Hydrogen in a spherical cavity with a harmonic potential: local-energy bounds

In atomic units, H = −½∇² − 1/r + 0.125r² acts in the 3D continuum region r < 1.5, with ψ = 0 at r = 1.5. Bound E, the lowest level with ℓ = 2, from both sides. Levels are counted within that sector.

Bounds, including intermediate ones, are rounded outwards (lower ones down, upper ones up). Gaps and shortfalls come from the printed numbers.

The term 0.125r² is at least 0. Removing the wall at r = 1.5 lowers every level, to the Coulomb level n = 2 + 1 = 3, so E ≥ −1²/(2·3²) ≥ −0.05556. A share 0.087 of the kinetic energy holds −1/r above its level n = 3, −(1/18)/0.087. The other 0.913 sees the empty cavity, whose lowest level exceeds 7.381, so E ≥ 0.913·7.381 − (1/18)/0.087 ≥ 6.100. The tangent 1/r ≤ (19/32)/r² + 8/19 turns the empty cavity's Bessel order 5/2 into 9/4. That function's first positive zero exceeds 5.451, so E ≥ 5.451²/4.5 − 8/19 ≥ 6.181.

Put r = 1.5x and write the radial function as r² f(x). On 0 < x < 1,
  Hf = [−64x f″ − 384f′ − (192 − 81x³)f]/(288x).
The boundary condition is f(1) = 0. If f > 0 inside, E lies between the extremes of the local energy e = Hf/f (Barta). For e to stay finite, f needs f′(0) = −½f(0) (the cusp) and f″(1) = −6f′(1).

Degree 3 allows:
  f = (1 − x)(2 + x − 2x²) = 2 − x − 3x² + 2x³,
  f′ = −1 − 6x + 6x²,
  f″ = −6 + 12x,
  288x·Hf = 2880x − 2496x² − 222x³ − 81x⁴ − 243x⁵ + 162x⁶,
  e = (960 + 128x + 54x² + 27x³ − 54x⁴)/(192 + 96x − 192x²).
Expand both polynomials in x^j(1 − x)^(4 − j):
j | numerator | denominator | ratio
0 | 960 | 192 | 5.00
1 | 3968 | 864 | 4.59
2 | 6198 | 1248 | 4.97
3 | 4359 | 672 | 6.49
4 | 1115 | 96 | 11.61
The denominators are positive, so f has no other zero and e is a weighted mean of the ratios. Rows 1 and 4, rounded outwards, prove 4.59 ≤ E ≤ 11.62.

Degree 6 does better:
  f = (1 − x)(6 + 3x − 9x² − 3x³ + 7x⁴ − 2x⁵) = 6 − 3x − 12x² + 6x³ + 10x⁴ − 9x⁵ + 2x⁶,
  f′ = −3 − 24x + 18x² + 40x³ − 45x⁴ + 12x⁵,
  f″ = −24 + 36x + 120x² − 180x³ + 60x⁴,
  288x·Hf = 11328x − 6912x² − 23706x³ + 26637x⁴ − 7692x⁵ + 102x⁶ + 810x⁷ − 729x⁸ + 162x⁹,
  e = (3776 + 1472x − 6430x² + 2449x³ − 115x⁴ − 81x⁵ + 189x⁶ − 54x⁷)/(576 + 288x − 864x² − 288x³ + 672x⁴ − 192x⁵).
Expand both polynomials in x^j(1 − x)^(7 − j):
j | numerator | denominator | ratio
0 | 3776 | 576 | 6.556
1 | 27904 | 4320 | 6.459
2 | 81698 | 12960 | 6.304
3 | 124539 | 19872 | 6.267
4 | 106981 | 16800 | 6.368
5 | 51344 | 7872 | 6.522
6 | 12592 | 1920 | 6.558
7 | 1206 | 192 | 6.281
Rows 3 and 6, rounded outwards, prove 6.267 ≤ E ≤ 6.559.

The next level in the sector is Δ ≈ 10.7 higher. Polynomials fitted to flatten e about a numerical solution's energy, checked exactly, give:
degree | lower | upper | gap/Δ | seconds
5 | 6.13 | 6.65 | 0.049 | 0.01
7 | 6.394 | 6.416 | 0.0021 | 0.01
9 | 6.40525 | 6.40569 | 4.1e-5 | 0.02
11 | 6.4054731 | 6.4054796 | 6.1e-7 | 0.02

At E ≈ 6.405 the eigenfunction's series begins 1 − 0.5x − 1.95x² + 0.844x³ + 1.53x⁴ − 0.591x⁵, and f/6 begins 1 − 0.5x − 2x² + x³ + 1.67x⁴ − 1.5x⁵. The printed f of degree 6 has ⟨r⟩ ≈ 0.9598, against 0.9584 for the eigenfunction (both uncertified). Its bounds are 0.027 Δ apart, while its mean energy is only 1.2e-5 Δ above E (from unrounded values). The comparison bounds fall short of the best upper bound by 0.60 Δ (free atom), 0.029 Δ (shared kinetic energy) and 0.021 Δ (inverse-square tangent).

Local-energy bounds on the same level as the outer wall moves:
outer wall's r | lower | upper
1.05 | 13.560 | 13.561
1.35 | 7.993 | 7.994
1.5 | 6.405 | 6.406
1.95 | 3.724 | 3.725